One electron on the bare nuclei of C₃H₄O₄ (SMILES O=C(O)C(=O)CO)

The 11 nuclei of C₃H₄O₄ are fixed by this idealized Z-matrix, in bohr and degrees:
O1
C2 O1 2.3
O3 C2 2.5 O1 123
C4 C2 2.9 O1 123 O3 180
O5 C4 2.3 C2 122 O1 −175
C6 C4 2.85 C2 115 O1 5
O7 C6 2.7 C4 112 C2 175
H8 O3 1.85 C2 106 O1 0
H9 C6 2.05 C4 109 C2 −65
H10 C6 2.05 C4 110 C2 55
H11 O7 1.85 C6 107 C4 25
One nonrelativistic electron in ℝ³ has H = −½Δ − Σ Zᵢ/rᵢ in atomic units. We enclose the deepest levels of this ion, C₃H₄O₄⁵³⁺.

Bounds are rounded outwards (lower ones down, upper ones up). Percentages come from the printed numbers.

Near a nucleus Z, the other 10 attract by Φ + U₁ + U₂ + …, where the multipole Uₗ has the angular mean square (Mₗrˡ)²/(2l+1), so M₁ is the field. Its 1s level should be near e = −Z²/2 − Φ. Distances are shown rounded, but all sums use them unrounded.
O1: Φ = 6/2.3 + 8/4.22 + 6/4.58 + 8/6.62 + 6/5.40 + 8/8.07 + 1/4.27 + 1/5.39 + 1/5.27 + 1/8.63 ≈ 9.850, so e ≈ −41.850. The fields, 1.1 from C2, 0.45 from O3, 0.29 from C4, 0.21 from C6 and 6 more, combine to M₁ = 2.17; M₂ = 0.610 and M₃ = 0.225.
C2: Φ = 8/2.3 + 8/2.5 + 6/2.9 + 8/4.56 + 6/4.85 + 8/7.22 + 1/3.50 + 1/5.37 + 1/5.26 + 1/7.36 ≈ 13.646, so e ≈ −31.646. The fields, 1.5 from O1, 1.3 from O3, 0.71 from C4, 0.39 from O5 and 6 more, combine to M₁ = 0.146; M₂ = 0.851 and M₃ = 0.463.
O3: Φ = 8/4.22 + 6/2.5 + 6/4.53 + 8/5.15 + 6/7.06 + 8/9.13 + 1/1.85 + 1/7.70 + 1/7.55 + 1/8.89 ≈ 9.815, so e ≈ −41.815. The fields, 0.96 from C2, 0.45 from O1, 0.30 from O5, 0.29 from H8 and 6 more, combine to M₁ = 1.89; M₂ = 0.501 and M₃ = 0.203.
C4: Φ = 8/4.58 + 6/2.9 + 8/4.53 + 8/2.3 + 6/2.85 + 8/4.60 + 1/6.10 + 1/4.02 + 1/4.04 + 1/4.49 ≈ 13.786, so e ≈ −31.786. The fields, 1.5 from O5, 0.74 from C6, 0.71 from C2, 0.39 from O3 and 6 more, combine to M₁ = 0.347; M₂ = 0.768 and M₃ = 0.384.
O5: Φ = 8/6.62 + 6/4.56 + 2×8/5.15 + 6/2.3 + 6/4.53 + 1/6.97 + 1/5.78 + 1/5.90 + 1/4.22 ≈ 10.286, so e ≈ −42.286. The fields, 1.1 from C4, 0.30 from O3, 0.30 from O7, 0.29 from C6 and 6 more, combine to M₁ = 2.14; M₂ = 0.581 and M₃ = 0.216.
C6: Φ = 8/5.40 + 6/4.85 + 8/7.06 + 6/2.85 + 8/4.53 + 8/2.7 + 1/8.34 + 2×1/2.05 + 1/3.69 ≈ 12.051, so e ≈ −30.051. The fields, 1.1 from O7, 0.74 from C4, 0.39 from O5, 0.27 from O1 and 6 more, combine to M₁ = 1.20; M₂ = 0.397 and M₃ = 0.274.
O7: Φ = 8/8.07 + 6/7.22 + 8/9.13 + 6/4.60 + 8/5.15 + 6/2.7 + 1/10.6 + 1/3.87 + 1/3.86 + 1/1.85 ≈ 8.930, so e ≈ −40.930. The fields, 0.82 from C6, 0.30 from O5, 0.29 from H11, 0.28 from C4 and 6 more, combine to M₁ = 1.73; M₂ = 0.367 and M₃ = 0.166.

Cutting space into disjoint balls and their exterior, with Neumann conditions, lowers every level. For a nucleus alone in a ball of radius d, the slopes of hydrogen's regular s and p solutions at Zd give floors, in units of Z²: O (d = 0.7) has its first two levels above −0.503×64 and −0.181×64; C (d = 0.8) has its first two levels above −0.509×36 and −0.193×36; H (d = 0.5) has no level under −3.056. In C2's ball the others attract by at most Σ Z/(distance − 0.8) ≈ 8/1.5 + 8/1.7 + 6/2.1 + 8/3.76 + 6/4.05 + 8/6.42 + 1/2.70 + 1/4.57 + 1/4.46 + 1/6.56, which rounds up to 18.8. The exterior's potential is harmonic, so it is lowest on some ball's surface. For each ball, here are that attraction, the floors under its first two levels, and the floor under the potential on its surface.
ball | others | first | second | surface
O1, O3 | 12.2 | −44.4 | −23.8 | −23.7
C2 | 18.8 | −37.2 | −25.8 | −26.3
C4 | 18.6 | −37.0 | −25.6 | −26.1
O5 | 12.7 | −44.9 | −24.3 | −24.2
C6 | 15.9 | −34.3 | −22.9 | −23.4
O7 | 10.9 | −43.1 | −22.5 | −22.4
H11 (the worst H) | 14.9 | −18.0 | – | −16.9
So at most 7 levels lie under ρ = −26.3, set by C2's surface, and the ground energy is at least −44.9, against −1458 for the united atom.

With that count, Temple's lower bound lies about σ²/(−26.3 − e) under the energy of a trial function with variance σ². A plain 1s has σ² ≈ M₁²/Z² + 9M₂²/2Z⁴ + 45M₃²/Z⁶. The factor 1 + Σ Uₗ(1/(lZ²) + r/((l+1)Z)), over l ≤ L, cancels those multipoles and gains about 9M₁²/4Z⁴ + 15M₂²/2Z⁶ + 525M₃²/8Z⁸.
O1: σ² ≈ 2.17²/64 + 0.610²/910 + 0.225²/5825 ≈ 0.074, and with every remainder bounded it is at most 0.074, costing 0.074/15.6 = 0.0047. Polarizing gains 0.0026 + 1.1×10⁻⁵ + 2.0×10⁻⁷, and leaves σ² ≤ 0.00066, 6.7×10⁻⁵, 5.4×10⁻⁵ for L = 1, 2, 3.
C2: σ² ≈ 0.146²/36 + 0.851²/288 + 0.463²/1037 ≈ 0.0033, and with every remainder bounded it is at most 0.0035, costing 0.0035/5.35 = 0.00065. Polarizing gains 3.7×10⁻⁵ + 0.00012 + 8.4×10⁻⁶, and leaves σ² ≤ 0.0029, 0.00028, 3.1×10⁻⁵ for L = 1, 2, 3.
O3: σ² ≈ 1.89²/64 + 0.501²/910 + 0.203²/5825 ≈ 0.056, and with every remainder bounded it is at most 0.057, costing 0.057/15.5 = 0.0037. Polarizing gains 0.0020 + 7.2×10⁻⁶ + 1.6×10⁻⁷, and leaves σ² ≤ 0.00043, 4.1×10⁻⁵, 3.2×10⁻⁵ for L = 1, 2, 3.
C4: σ² ≈ 0.347²/36 + 0.768²/288 + 0.384²/1037 ≈ 0.0055, and with every remainder bounded it is at most 0.0057, costing 0.0057/5.49 = 0.0010. Polarizing gains 0.00021 + 9.5×10⁻⁵ + 5.8×10⁻⁶, and leaves σ² ≤ 0.0024, 0.00021, 2.8×10⁻⁵ for L = 1, 2, 3.
O5: σ² ≈ 2.14²/64 + 0.581²/910 + 0.216²/5825 ≈ 0.072, and with every remainder bounded it is at most 0.073, costing 0.073/16.0 = 0.0046. Polarizing gains 0.0025 + 9.7×10⁻⁶ + 1.8×10⁻⁷, and leaves σ² ≤ 0.00061, 6.3×10⁻⁵, 5.1×10⁻⁵ for L = 1, 2, 3.
C6: σ² ≈ 1.20²/36 + 0.397²/288 + 0.274²/1037 ≈ 0.041, and with every remainder bounded it is at most 0.042, costing 0.042/3.75 = 0.011. Polarizing gains 0.0025 + 2.5×10⁻⁵ + 2.9×10⁻⁶, and leaves σ² ≤ 0.00075, 0.00017, 7.3×10⁻⁵ for L = 1, 2, 3.
O7: σ² ≈ 1.73²/64 + 0.367²/910 + 0.166²/5825 ≈ 0.047, and with every remainder bounded it is at most 0.047, costing 0.047/14.6 = 0.0032. Polarizing gains 0.0016 + 3.9×10⁻⁶ + 1.1×10⁻⁷, and leaves σ² ≤ 0.00023, 2.7×10⁻⁵, 2.1×10⁻⁵ for L = 1, 2, 3.

Lehmann's method treats the 7 functions together: if (H−λ)(H−ρ) is negative on the span of m of them, m levels lie between λ and ρ. Terms between sites are bounded by Cauchy–Schwarz. This and Ritz's upper bounds take 0.9 s of interval arithmetic. The table has each level's enclosure without polarization, its widths before rounding as L grows, and the best enclosure.
level | near | L=0 | widths at L=1, 2, 3 | best | width/Φ
1 | O5 | [−42.2909, −42.2862] | 4×10⁻⁵, 4×10⁻⁶, 3×10⁻⁶ | [−42.288828, −42.288824] | 4×10⁻⁵%
2 | O1 | [−41.8552, −41.8503] | 4×10⁻⁵, 4×10⁻⁶, 3×10⁻⁶ | [−41.852961, −41.852957] | 4×10⁻⁵%
3 | O3 | [−41.8183, −41.8145] | 3×10⁻⁵, 2×10⁻⁶, 2×10⁻⁶ | [−41.816541, −41.816539] | 2×10⁻⁵%
4 | O7 | [−40.9334, −40.9301] | 2×10⁻⁵, 2×10⁻⁶, 1×10⁻⁶ | [−40.931769, −40.931767] | 2×10⁻⁵%
5 | C4 | [−31.7867, −31.7855] | 0.0004, 4×10⁻⁵, 1×10⁻⁵ | [−31.785881, −31.785870] | 8×10⁻⁵%
6 | C2 | [−31.64654, −31.64588] | 0.0005, 6×10⁻⁵, 1×10⁻⁵ | [−31.64606, −31.64604] | 0.0001%
7 | C6 | [−30.062, −30.050] | 0.0002, 4×10⁻⁵, 2×10⁻⁵ | [−30.05322, −30.05320] | 0.0002%

The O levels spread over at least 1.35, from O5 up to O7. The C levels spread over at least 1.73, from C4 up to C6. To more digits O1's e is in [−41.8503593, −41.8503592], so level 2 lies between 0.00259 and 0.00261 below it. The balls' −44.9 was 6.2% too low.